Sharing out the kinetic energy in H₇⁶⁺ as a piece of the face-centred cubic lattice

Nuclei 1–7, each of charge 1, are fixed at (0,0,0), (0,1,1), (0,2,0), (1,0,1), (1,1,2), (2,0,2) and (2,2,2), in units of 0.8/√2. An electron in ℝ³, at distances r₁, …, r₇ from them, has H = −½Δ − 1/r₁ − … − 1/r₇ in atomic units. How well do fragments of fewer than 7 nuclei bound its ground energy E from below?

Bounds are rounded outwards (lower ones down, upper ones up). Gaps, and the percentages of them closed, come from the printed bounds.

The point group Cs makes the sites within {1,6}, {2,5} and {3,7} equivalent. The distances are
site | to 1 | to 2 | to 3 | to 4 | to 5 | to 6 | to 7
1 | 0 | 0.8 | 1.13 | 0.8 | 1.39 | 1.6 | 1.96
2 | 0.8 | 0 | 0.8 | 0.8 | 0.8 | 1.39 | 1.39
3 | 1.13 | 0.8 | 0 | 1.39 | 1.39 | 1.96 | 1.6
4 | 0.8 | 0.8 | 1.39 | 0 | 0.8 | 0.8 | 1.39

If H is an average of Hamiltonians with charges on fewer sites, E is at least the average of their ground energies, since H's ground state is a trial state for each of these fragments. If each fragment's weight is shared among its images under Cs, it's enough to match the total charges 2 on {1,6}, 2 on {2,5}, 2 on {3,7} and 1 on {4}. Single atoms do best with charge 7 each and the weights 2/7, 2/7, 2/7 and 1/7, which gives E ≥ −24.5. For more sites, a search with linear programs picks weights, and charges in steps of 0.5. Beyond pairs it skips some sets of sites, favouring the most spread out. Pairs are certified in spheroidal coordinates, larger fragments by Birman–Schwinger.

With nearest-neighbour pairs:
−½Δ − 4/r₁ − 3/r₂ (sites 0.8 apart) ≥ −12.09, weight 1/6
−½Δ − 4/r₁ − 3/r₄ (sites 0.8 apart) ≥ −12.09, weight 1/3
−½Δ − 3/r₂ − 4/r₃ (sites 0.8 apart) ≥ −12.09, weight 1/2
The charges add up: (1/6)(4) + (1/3)(4) = 2 on {1,6}; (1/6)(3) + (1/2)(3) = 2 on {2,5}; (1/2)(4) = 2 on {3,7}; (1/3)(3) = 1 on {4}. So E ≥ −(1/6)(12.09) − (1/3)(12.09) − (1/2)(12.09) ≥ −12.09.

With all pairs:
−½Δ − 3.5/r₁ − 3.5/r₅ (sites 1.39 apart) ≥ −8.99, weight 3/7
−½Δ − 3.5/r₁ − 3.5/r₇ (sites 1.96 apart) ≥ −7.99, weight 1/7
−½Δ − 3.5/r₂ − 3.5/r₇ (sites 1.39 apart) ≥ −8.99, weight 1/7
−½Δ − 3.5/r₃ − 3.5/r₄ (sites 1.39 apart) ≥ −8.99, weight 2/7
The charges add up: (3/7)(3.5) + (1/7)(3.5) = 2 on {1,6}; (3/7)(3.5) + (1/7)(3.5) = 2 on {2,5}; (1/7)(3.5) + (1/7)(3.5) + (2/7)(3.5) = 2 on {3,7}; (2/7)(3.5) = 1 on {4}. So E ≥ −(3/7)(8.99) − (1/7)(7.99) − (1/7)(8.99) − (2/7)(8.99) ≥ −8.85.

With triples:
−½Δ − 2/r₁ − 2.5/r₂ − 3/r₆ (sites 0.8, 1.6, 1.39 apart) ≥ −8.27, weight 17/56
−½Δ − 2/r₁ − 2/r₃ − 2.5/r₅ (sites 1.13, 1.39, 1.39 apart) ≥ −6.52, weight 11/56
−½Δ − 2.5/r₁ − 2.5/r₃ − 3/r₅ ≥ −8.63, weight 1/28
−½Δ − 2/r₂ − 2/r₄ − 2.5/r₇ (sites 0.8, 1.39, 1.39 apart) ≥ −6.94, weight 9/28
−½Δ − 2.5/r₃ − 2.5/r₄ − 2.5/r₇ (sites 1.39, 1.6, 1.39 apart) ≥ −7.33, weight 1/7
The charges add up: (17/56)(5) + (11/56)(2) + (1/28)(2.5) = 2 on {1,6}; (17/56)(2.5) + (11/56)(2.5) + (1/28)(3) + (9/28)(2) = 2 on {2,5}; (11/56)(2) + (1/28)(2.5) + (9/28)(2.5) + (1/7)(5) = 2 on {3,7}; (9/28)(2) + (1/7)(2.5) = 1 on {4}. So E ≥ −(17/56)(8.27) − (11/56)(6.52) − (1/28)(8.63) − (9/28)(6.94) − (1/7)(7.33) ≥ −7.38.

With quadruples:
−½Δ − 1.5/r₁ − 1.5/r₂ − 1/r₅ − 2/r₆ (sites 0.8, 1.39, 1.6, 0.8, 1.39, 0.8 apart) ≥ −5.94, weight 1/16
−½Δ − 1.5/r₁ − 1.5/r₂ − 1.5/r₅ − 1.5/r₆ ≥ −6.11, weight 1/8
−½Δ − 2/r₁ − 2/r₂ − 1.5/r₅ − 2.5/r₆ ≥ −8.75, weight 1/16
−½Δ − 2/r₁ − 2/r₂ − 2.5/r₆ − 2/r₇ (sites 0.8, 1.6, 1.96, 1.39, 1.39, 1.13 apart) ≥ −8.34, weight 1/4
−½Δ − 1.5/r₂ − 1/r₃ − 2/r₄ − 2/r₇ (sites 0.8, 0.8, 1.39, 1.39, 1.6, 1.39 apart) ≥ −6.52, weight 1/2
The charges add up: (1/16)(3.5) + (1/8)(3) + (1/16)(4.5) + (1/4)(4.5) = 2 on {1,6}; (1/16)(2.5) + (1/8)(3) + (1/16)(3.5) + (1/4)(2) + (1/2)(1.5) = 2 on {2,5}; (1/4)(2) + (1/2)(3) = 2 on {3,7}; (1/2)(2) = 1 on {4}. So E ≥ −(1/16)(5.94) − (1/8)(6.11) − (1/16)(8.75) − (1/4)(8.34) − (1/2)(6.52) ≥ −7.03.

All 7 nuclei together, with 9 Sturmian shells each, give −6.7007 ≤ E ≤ −6.6936 in 1.0 s. Gaps are measured from −6.6936.
fragments | site sets tried | lower | gap/(−E) | previous gap closed | added time
atoms | 4 | −24.5 | 266% | – | –
nearest-neighbour pairs | 5 | −12.09 | 81% | 70% | 0.4 s
all pairs | 12 | −8.85 | 32% | 60% | 0.3 s
triples | 14 | −7.38 | 10% | 68% | 11 s
quadruples | 10 | −7.03 | 5.0% | 51% | 22 s

By weight, the chosen pairs are 1.47 apart, against 1.19 over all 21 pairs. Searching again without one pair and its equivalents takes −8.85 to −9.29 for {3,4}, −9.22 for {1,5}, −8.93 for {1,7} and −8.93 for {2,7}. The pair bound lets each fragment choose its own state, with these uncertified moments:
state | ⟨−½Δ⟩ | ⟨1/r⟩ at 1,6 | ⟨1/r⟩ at 2,5 | ⟨1/r⟩ at 3,7 | ⟨1/r⟩ at 4
{1,5}, charges 3.5, 3.5 | 5.39 | 2.05 | 2.05 | – | –
{1,7}, charges 3.5, 3.5 | 5.80 | 1.97 | – | 1.97 | –
{2,7}, charges 3.5, 3.5 | 5.39 | – | 2.05 | 2.05 | –
{3,4}, charges 3.5, 3.5 | 5.39 | – | – | 2.05 | 2.05
all 7 | 1.9 | 1.09 | 1.52 | 0.920 | 1.56
On average they pay 5.45 of kinetic energy for 14.3 of attraction, where the real state pays 1.9 for 8.6.

The nuclei repel by at least 19.61, so the −12.09 from nearest-neighbour pairs, unlike the atoms' bound, puts this geometry above −0.5, the energy of hydrogen and 6 distant bare nuclei.